Is Seidl's plan optimal for four particles with a Gaussian repulsion?

On a continuous line, the unit cells from x = 0 to 12 have constant densities ρ = A 0.1, B 0.1, C 0.1, D 0.1, E 0.2, F 0.2, G 0.2, H 0.3, J 0.5, K 0.7, L 0.9, M 0.6. Pairs at distance d repel with w = exp(−d²/20.25). V is the least mean repulsion of any plan, a joint distribution of the 4 positions with density ρ.

Bounds on V are rounded outwards (lower ones down, upper ones up), and percentages come from the printed numbers. Numbers after “at least” are rounded down, and those after “within” up, as is the constant κ.

With ∫xρ = 33.6 and ∫x²ρ ≈ 315.733, the mean d² of a pair is at most (2/3)(315.733 − 1128.96/4) ≈ 22.33, which would need a fixed centre of mass. As w is falling and convex in d², V ≥ 1.991.

The running totals of ρ are 0.1, 0.2, 0.3, 0.4, 0.6, 0.8, 1, 1.3, 1.8, 2.5, 3.4, 4. Seidl's plan puts particles where they reach t, t + 1, t + 2 and t + 3, for t uniform in (0, 1), moving linearly through
t | positions | repulsion, at the unrounded positions
0 | 0, 7, 9.29, 10.56 | 2.339
0.1 | 1, 7.33, 9.43, 10.67 | 2.488
0.2 | 2, 7.67, 9.57, 10.78 | 2.673
0.3 | 3, 8, 9.71, 10.89 | 2.906
0.4 | 4, 8.2, 9.86, 11 | 3.181
0.5 | 4.5, 8.4, 10, 11.17 | 3.309
0.6 | 5, 8.6, 10.11, 11.33 | 3.454
0.8 | 6, 9, 10.33, 11.67 | 3.777
1 | 7, 9.29, 10.56, 12 | 4.120
Integrating over t gives V ≤ 3.25528. The plan would be optimal if w were convex in d, but w is concave below d ≈ 3.18. The tangent at d = 5.05 stays under w down to 0, and using it on that stretch makes w convex and gives V ≥ 2.93420. The two differ because neighbours come within 1.15.

A plan on cell centres becomes a continuous one, with the same distances, when all particles slide together across their cells. This one gives V ≤ 3.265:
probability | cells | d | repulsion, rounded
0.1 | AHKL | 7, 9, 10, 2, 3, 1 | 0.0889 + 0.0183 + 0.0072 + 0.8208 + 0.6412 + 0.9518 = 2.5282
0.1 | BHLL | 6, 9, 9, 3, 3, 0 | 0.1690 + 0.0183 + 0.0183 + 0.6412 + 0.6412 + 1.0000 = 2.4880
0.1 | CJKM | 6, 7, 9, 1, 3, 2 | 0.1690 + 0.0889 + 0.0183 + 0.9518 + 0.6412 + 0.8208 = 2.6900
0.1 | DJKM | 5, 6, 8, 1, 3, 2 | 0.2910 + 0.1690 + 0.0424 + 0.9518 + 0.6412 + 0.8208 = 2.9162
0.2 | EJLL | 4, 6, 6, 2, 2, 0 | 0.4538 + 0.1690 + 0.1690 + 0.8208 + 0.8208 + 1.0000 = 3.4334
0.2 | FKKM | 4, 4, 6, 0, 2, 2 | 0.4538 + 0.4538 + 0.1690 + 1.0000 + 0.8208 + 0.8208 = 3.7182
0.1 | GHLM | 1, 4, 5, 3, 4, 1 | 0.9518 + 0.4538 + 0.2910 + 0.6412 + 0.4538 + 0.9518 = 3.7434
0.1 | GJLM | 2, 4, 5, 2, 3, 1 | 0.8208 + 0.4538 + 0.2910 + 0.8208 + 0.6412 + 0.9518 = 3.9794

For a lower bound, take any plan and round each coordinate up or down at random, independently and without bias, to a mesh of spacing h. That adds a variance of h²/6 on average, so if w″ ≤ κ the repulsion rises by at most κh²/6 for each pair, or κh² in all. Here w″ peaks at d² = 30.375, and κ = 0.0441 suffices. Whatever the plan, each cell's weight goes equally to its ends, giving node occupations m. So for any potential u on the nodes, the rounded plan costs at least the mesh bound, Σmu + min(repulsion − Σu), minimized over all their configurations. For h = 1, with an optimal u rounded:
x = 0, 1, 2, 3, 4, 5, 6, 7, 8, 9, 10, 11, 12: m = 0.05, 0.1, 0.1, 0.1, 0.15, 0.2, 0.2, 0.25, 0.4, 0.6, 0.8, 0.75, 0.3; u = 0, 0.096, 0.212, 0.405, 0.694, 1.061, 1.491, 1.91, 2.196, 2.342, 2.317, 2.076, 1.686
Rounded down, Σmu is 7.3633 and the minimum is −4.1590, with particles at 1, 8, 10 and 10.

Finer meshes, with upper bounds from sliding plans across cells of side h (the best of which stands for V in gap/V), give
h | nodes | mesh bound | κh², rounded up | V ≥ | V ≤ | gap/V | time
1 | 13 | 3.204 | 0.045 | 3.159 | 3.265 | 3.3% | 0.02 s
1/2 | 25 | 3.2283 | 0.0111 | 3.2172 | 3.2436 | 0.82% | 0.03 s
1/4 | 49 | 3.2345 | 0.0028 | 3.2317 | 3.2384 | 0.21% | 0.3 s
1/8 | 97 | 3.23615 | 0.00069 | 3.23546 | 3.23709 | 0.050% | 3 s

In the finest mesh plan, particles can coincide, and the centre of mass has variance 0.48, against 0.73 in Seidl's. A particle's mean distance to its nearest neighbour, by its cell, is (uncertified)
cell | A | B | C | D | E | F | G | H | J | K | L | M
Seidl's plan | 6.67 | 6.00 | 5.33 | 4.60 | 3.90 | 3.30 | 2.64 | 2.00 | 1.54 | 1.23 | 1.24 | 1.28
mesh plan | 6.83 | 6.25 | 5.70 | 4.99 | 4.40 | 3.52 | 1.35 | 1.98 | 1.44 | 0.55 | 0.52 | 1.45

The best of these bounds are 3.23546 ≤ V ≤ 3.23709, so Seidl's plan is too high by at least 0.56%. Changing the range in w = exp(−d²/s), and taking the better of the mesh h = 1/8 and the bounds from Seidl's plan:
s | V ≥ | V ≤ | Seidl's plan | which is
2.25 | 0.8550 | 0.8616 | 0.8616 | within 0.78%, but not proved optimal
6.25 | 1.830337 | 1.833980 | 1.851958 | too high by at least 0.98%
49 | 4.2827 | 4.2837 | 4.3302 | too high by at least 1.0%
182.25 | 5.37023 | 5.37059 | 5.40659 | too high by at least 0.67%